Energy bounds for the spin-½ XXZ chain with period-doubling bonds

An infinite chain has spins Sₙ of length ½ (ħ = 1). A bond of type A adds 0.25 (SˣₙSˣₙ₊₁ + SʸₙSʸₙ₊₁) + 0.125 SᶻₙSᶻₙ₊₁ to H, and one of type B adds SˣₙSˣₙ₊₁ + SʸₙSʸₙ₊₁ + 0.5 SᶻₙSᶻₙ₊₁. The letters are those of the infinite word that A → AB, B → AA generates. Bound the ground-state energy per site, e.

Bounds are rounded outwards (lower ones down, upper ones up). Gaps come from the printed bounds.

The word begins ABAAABABABAAABAAABAAABAB. The letter counts transform by [[1, 2], [1, 0]], with leading eigenvalue 2, so A and B have frequencies 2/3 and 1/3. Counting longer words in the substituted ones gives theirs likewise. Share each term equally among the windows of three spins that hold it. H is the sum of the windows' operators, so e is at least the mean of their lowest levels.

bonds | frequency | operator | lowest level
AA | 1/3 | 0.125 (Sˣ₁Sˣ₂ + Sʸ₁Sʸ₂) + 0.0625 Sᶻ₁Sᶻ₂ + 0.125 (Sˣ₂Sˣ₃ + Sʸ₂Sʸ₃) + 0.0625 Sᶻ₂Sᶻ₃ | −(1 + √33)/64 ≈ −0.10538
AB | 1/3 | 0.125 (Sˣ₁Sˣ₂ + Sʸ₁Sʸ₂) + 0.0625 Sᶻ₁Sᶻ₂ + 0.5 (Sˣ₂Sˣ₃ + Sʸ₂Sʸ₃) + 0.25 Sᶻ₂Sᶻ₃ | −0.31872
BA | 1/3 | 0.5 (Sˣ₁Sˣ₂ + Sʸ₁Sʸ₂) + 0.25 Sᶻ₁Sᶻ₂ + 0.125 (Sˣ₂Sˣ₃ + Sʸ₂Sʸ₃) + 0.0625 Sᶻ₂Sᶻ₃ | −0.31872

So e ≥ −0.2477.

On four spins equal shares give −0.2519. Shares may depend on the word, if they still add up along the chain. These optimized and rounded ones do better:

bonds | frequency | operator | lowest level
AAA | 1/6 | 0.04 (Sˣ₁Sˣ₂ + Sʸ₁Sʸ₂) + 0.02 Sᶻ₁Sᶻ₂ + 0.18 (Sˣ₂Sˣ₃ + Sʸ₂Sʸ₃) + 0.08 Sᶻ₂Sᶻ₃ + 0.03 (Sˣ₃Sˣ₄ + Sʸ₃Sʸ₄) + 0.025 Sᶻ₃Sᶻ₄ | −0.1163
AAB | 1/6 | 0.04 (Sˣ₁Sˣ₂ + Sʸ₁Sʸ₂) + 0.02 Sᶻ₁Sᶻ₂ + 0.22 (Sˣ₂Sˣ₃ + Sʸ₂Sʸ₃) + 0.1 Sᶻ₂Sᶻ₃ + 0.5 (Sˣ₃Sˣ₄ + Sʸ₃Sʸ₄) + 0.24 Sᶻ₃Sᶻ₄ | −0.3534
ABA | 1/3 | 0.01 (Sˣ₃Sˣ₄ + Sʸ₃Sʸ₄) + 0.005 Sᶻ₃Sᶻ₄ | −0.00625
BAA | 1/6 | 0.5 (Sˣ₁Sˣ₂ + Sʸ₁Sʸ₂) + 0.26 Sᶻ₁Sᶻ₂ + 0.2 (Sˣ₂Sˣ₃ + Sʸ₂Sʸ₃) + 0.1 Sᶻ₂Sᶻ₃ + 0.03 (Sˣ₃Sˣ₄ + Sʸ₃Sʸ₄) + 0.025 Sᶻ₃Sᶻ₄ | −0.3515
BAB | 1/6 | 0.5 (Sˣ₁Sˣ₂ + Sʸ₁Sʸ₂) + 0.26 Sᶻ₁Sᶻ₂ + 0.24 (Sˣ₂Sˣ₃ + Sʸ₂Sʸ₃) + 0.12 Sᶻ₂Sᶻ₃ + 0.5 (Sˣ₃Sˣ₄ + Sʸ₃Sʸ₄) + 0.24 Sᶻ₃Sᶻ₄ | −0.6364

So e ≥ −0.2451.

From above, cut the chain into blocks in symmetrized ground states, so that cut bonds average to zero. For example, open blocks have ground energies −0.156 for A, −0.625 for B, −0.339 for AAA, −0.791 for AAB, −0.678 for ABA and −1.256 for BAB. Optimized cuts give e ≤ −0.23429 for blocks of up to 2 spins, −0.2364 for 4, −0.2371 for 6, −0.2376 for 8, −0.2377 for 10, −0.23790 for 12 and −0.23804 for 14. With up to six, the main blocks are BAAAB (40% of the spins), AABAB (17%) and BABAA (17%). After 10 substitutions A and B become blocks of 1024 and 1024 spins that tile the chain with the frequencies of A and B. On them, matrix-product states of bond dimension 16 have energies of at most −244.126 and −244.126, so the mean energy over the mean length gives e ≤ −0.23840.

In the optimized lower bounds below, each window may pass to the next any operator on their common spins, which can beat the shares printed above. A gap is the distance to −0.23840, as a fraction of |e| ≈ 0.23840.

spins | words | equal shares | gap | optimized | gap | time
3 | 3 | −0.2477 | 3.9% | −0.2477 | 3.9% | 0.06 s
4 | 5 | −0.2519 | 5.7% | −0.2434 | 2.1% | 0.2 s
5 | 6 | −0.2434 | 2.1% | −0.2395 | 0.46% | 0.3 s
6 | 8 | −0.2439 | 2.3% | −0.23927 | 0.36% | 0.9 s
7 | 10 | −0.2419 | 1.5% | −0.23882 | 0.18% | 11 s

Hence −0.23882 ≤ e ≤ −0.23840. The lower bound comes from the optimized windows of seven spins in this table, by a separate certificate that is not printed.